Twelve bosons on Haldane's sphere at 2l = 16 with V₀ and V₂ repulsion

N = 12 bosons share the 17 orbitals of one Landau level on a sphere, a finite shell with l = 8. That is one flux quantum above the value 2l = (3/2) N − 3 of Jain's ν = 2/3 state. With n_m the number of pairs of angular momentum 2l − m (m even), and Haldane's pseudopotentials V_m as coefficients,
H = n₀ + 0.25 n₂.
Bound the ground-state energy E.

Bounds are rounded outwards (lower ones down, upper ones up), and the certificate's constant down. Gaps come from the printed numbers.

The 9 numbers n_m ≥ 0 sum to 66. Spread evenly over the pair states they give 17.36, the mean energy of all 3.0×10⁷ states. The occupations 20000300005000002 of the L_z orbitals give E ≤ 11.38. An unrestricted condensate (0.2 s) gives E ≤ 13.13. The best vector in 553,981 occupation states (78 s) gives E ≤ 7.79. Gaps to the best upper bound are given as shares of the 9.57 gained below that mean.

Minimizing ⟨H⟩ over mean n_m, under conditions that every state obeys, bounds E from below. The rank-k density multipole has the square G_k = 12 + 2 Σ R_k(m) n_m ≥ 0, where the 6j symbol in R_k(m) = 17(−1)^m{8 8 16−m; 8 8 k} makes it a polynomial in x = (16 − m)(17 − m)/144 − 1: R₁ = x, R₂ = (144 x² + x − 48)/95.
The G_k with k ≤ 1 leave the bound at the trivial 0.
With G₁ and G₂ alone, the minimum 3.23 has n₂ = 272/21, n₄ ≈ 37.95 and n₁₆ ≈ 15.10, where R₂ ≈ −0.182, −0.494, 1.000 and G₁ = G₂ = 0. Dually, with rounded multipliers, every V_m ≥ 0.1142 + 0.4159 R₁ + 0.3016 R₂, and Σ R_k n_m ≥ −6, so E ≥ 66·0.1142 − 6·0.7175 ≥ 3.23.
With G₁, …, G₃ alone, the minimum 6.41 has n₀ ≈ 1.72, n₂ ≈ 18.80, n₄ ≈ 20.30 and n₁₀ ≈ 25.18, where R₃ ≈ 0.491, −0.461, −0.145, 0.189 and G₁ = G₂ = G₃ = 0. Dually, again with rounded multipliers, every V_m ≥ 0.1950 + 0.4716 R₁ + 0.4208 R₂ + 0.1839 R₃, so E ≥ 66·0.1950 − 6·1.0763 ≥ 6.41.
With G₁, …, G₄ alone, the minimum 6.43 has n₀ ≈ 2.25, n₂ ≈ 16.74, n₄ ≈ 22.56, n₁₀ ≈ 22.92 and n₁₂ ≈ 1.53, where R₄ ≈ 0.304, −0.285, 0.346, −0.423, −0.024 and G₁ = G₂ = G₃ = G₄ = 0.
Each row gives the bound, and the multipole that its minimum violates most, both from unrounded n_m.
conditions | E ≥ | gap | worst multipole | time
G_k, k ≤ 1 | 0.00 | 81% | G₂ = −48 | <1 ms
G_k, k ≤ 2 | 3.23 | 48% | G₃ = −41 | <1 ms
G_k, k ≤ 3 | 6.41 | 14% | G₄ = −4.9 | <1 ms
G_k, k ≤ 4 | 6.43 | 14% | all ≥ 0 | <1 ms

A rounded certificate for the full linear program subtracts
0.234 G₁ + 0.213 G₂ + 0.088 G₃ + 0.003 G₄
from H, leaving the constant −6.4560 and pair energies ≥ 0.1947. So E ≥ 66·0.1947 − 6.4560 ≥ 6.39. The best trial state's excess of 1.40 over that sits, by unrounded values, in G₃ (33%), n₆ (26%), G₂ (22%) and n₈ (10%), with the other 9% in smaller terms. The unrounded certificate, which isn't printed, proves the stronger 6.43.

In all, 6.43 ≤ E ≤ 7.79, with the lower bound from the unrounded certificate.

The mean n_m at each optimum, and the structure factor from all the unrounded n_m (uncertified):
m | x | spread evenly | linear program | best trial
0 | 0.89 | 14.24 | 2.25 | 3.84
2 | 0.46 | 12.51 | 16.74 | 15.78
4 | 0.08 | 10.78 | 22.56 | 14.79
6 | −0.24 | 9.06 | 0 | 9.15
8 | −0.50 | 7.33 | 0 | 7.98
10 | −0.71 | 5.61 | 22.92 | 6.92
12 | −0.86 | 3.88 | 1.53 | 4.67
14 | −0.96 | 2.16 | 0 | 2.41
16 | −1.00 | 0.43 | 0 | 0.46
G_k/12 for k = 1, …, 12, linear program: 0, 0, 0, 0, 3.64, 0.69, 0.25, 3.06, 1.70, 2.17, 3.06, 0.65.
Best trial: 0.01, 0.12, 0.43, 1.07, 1.60, 1.49, 1.55, 1.76, 1.88, 1.87, 1.78, 1.66.

Adding ⟨H⟩ ≤ 7.79 and extremizing each quantity proves that every ground state has 0.42 ≤ ⟨n₀⟩ ≤ 7.79, ⟨n₂⟩ ≤ 28.00, ⟨G₉⟩ ≤ 45.16 and G₁ ≤ 5.79. As L(L + 1) = 72 G₁, its angular momentum is L ≤ 19, out of a possible 96.